The first gap of a non-separable three-dimensional optical lattice, without searching the zone

An atom in the infinite continuum has H = −(∂x² + 1.5∂y² + ∂z²) + V, of period 2π in each coordinate, with

V = −1.5 C₁ − 2 C₂ − 2 C₃ + C₄ + C₅ + C₆ + 0.3 C₇
C₁ = cos x
C₂ = cos y
C₃ = cos z
C₄ = cos x cos y
C₅ = cos y cos z
C₆ = cos 2y cos z
C₇ = cos x cos y cos 2z

All quantities are dimensionless, and Eₙ(k) is the nth Bloch level. Bound Δ = min E₂(k) − max E₁(k).

Bounds are rounded outwards (lower ones down, upper ones up). Percentages and bounds on Δ come from the printed numbers.

First compare with separable potentials. For factors in [−1, 1], a product falls short of 1 by at most the sum of their shortfalls, and is at most the mean of their squares. Both bounds are exact at the origin:

−1 + cos x + cos y ≤ C₄ ≤ 1/2 + (1/4) cos 2x + (1/4) cos 2y
−1 + cos y + cos z ≤ C₅ ≤ 1/2 + (1/4) cos 2y + (1/4) cos 2z
−1 + cos 2y + cos z ≤ C₆ ≤ 1/2 + (1/4) cos 4y + (1/4) cos 2z
−2 + cos x + cos y + cos 2z ≤ C₇ ≤ 1/2 + (1/6) cos 2x + (1/6) cos 2y + (1/6) cos 4z
V ≥ V₋ = −3.6 − 0.2 cos x + 0.3 cos y + cos 2y + 0.3 cos 2z
V ≤ V₊ = 1.65 − 1.5 cos x + 0.3 cos 2x − 2 cos y + 0.55 cos 2y + 0.25 cos 4y − 2 cos z + 0.5 cos 2z + 0.05 cos 4z

Their bands are sums of one-dimensional bands, whose edges are periodic or antiperiodic levels. Leaving out the constants:

axis | V₋: band 1 starts above | V₋: band 2 starts above | V₊: band 1 ends below
x | −0.020 | 0.344 | −0.625
y | −0.101 | 0.359 | −0.756
z | −0.012 | 0.235 | −0.927

So E₁ ≤ 1.65 − 0.625 − 0.756 − 0.927 = −0.658 and, exciting along z, E₂ ≥ −3.6 − 0.02 − 0.101 + 0.235 = −3.486. These bounds overlap, so they don't decide whether there is a gap.

Next put walls at x, y, z = ±π. Every Bloch state is allowed by free (Neumann) walls, and every state within hard (Dirichlet) walls obeys any Bloch condition. So at all k, E₂ is at least the second free level N₂, and E₁ at most the first hard level D₁. The box's states separate by parity. Term by term V ≥ −(1.5×1 + 2×1 + 2×1 + 1×1 + 1×1 + 1×1 + 0.3×1) = −8.8, and subdividing the cell proves V ≥ v = −4.52.

The factor cosⁿ(x/2) vanishes on the walls, and has ⟨−∂x²⟩ = n²/(8n − 4) and ⟨cos hx⟩ = n!²/[(n − h)!(n + h)!]. The product with n = 2, 1 and 2 has kinetic energy 1/3 + 3/8 + 1/3, and ⟨C₁⟩ = 2/3, ⟨C₂⟩ = 1/2, ⟨C₃⟩ = 2/3, ⟨C₄⟩ = 1/3, ⟨C₅⟩ = 1/3, ⟨C₆⟩ = 0 and ⟨C₇⟩ = 1/18. So D₁ ≤ −1.608.

N₂ is the least of the second all-even free level and the other parities' lowest ones.

In large bases of sines and cosines, Ritz's method and a Schur complement, with V ≥ −4.52 on the omitted functions, give:

walls | first function | its energy | lowest level | second level
free | 1 | 0 | [−1.939, −1.938] | [−0.382, −0.381]
free | sin(z/2) | 1.25 | [−0.668, −0.667] | –
free | sin(y/2) | 1.375 | [−1.33092, −1.33091] | –
free | sin(x/2) | 1 | [−0.911, −0.910] | –
free | sin(y/2) sin(z/2) | 2.875 | [0.620, 0.621] | –
free | sin(x/2) sin(z/2) | 2.25 | [0.216, 0.217] | –
free | sin(x/2) sin(y/2) | 2.625 | [0.152, 0.153] | –
free | sin(x/2) sin(y/2) sin(z/2) | 4.125 | [2.036, 2.037] | –
hard | cos(x/2) cos(y/2) cos(z/2) | −1.375 | [−1.69411, −1.69410] | –

So N₂ ≥ −1.33092, from the sin(y/2) level, D₁ ≤ −1.69410, and Δ ≥ 0.36318. Conversely, E₂ ≤ −1.33091 at k = (0, 1/2, 0) and E₁ ≥ −1.69411 at (1/2, 1/2, 1/2), so Δ ≤ 0.36320. Reflected in the walls, a box's states are Bloch states, and here the walls lose nothing within the precision. Smaller bases, with at least one function for each level, fall short of that upper bound on Δ as follows.

kinetic energy up to | free functions | N₂ ≥ | D₁ ≤ | Δ ≥ | relative shortfall | time
1 | 10 | −4.15 | −1.37 | −2.78 | 865% | 46 ms
2.5 | 28 | −2.88 | −1.37 | −1.51 | 516% | 0.1 s
5 | 65 | −1.67 | −1.64 | −0.03 | 108% | 61 ms
10 | 158 | −1.338 | −1.684 | 0.346 | 4.7% | 0.1 s
20 | 400 | −1.33095 | −1.69404 | 0.36309 | 0.030% | 0.1 s
40 | 1050 | −1.33092 | −1.69410 | 0.36318 | 0.0055% | 0.6 s

Moving one pair of walls to 0 and 2π gives N₂ ≥ −1.913 and D₁ ≤ −0.814 for x; N₂ ≥ −1.75 and D₁ ≤ −1.319 for y; N₂ ≥ −1.925 and D₁ ≤ −0.572 for z. Each of these fails to separate the bands.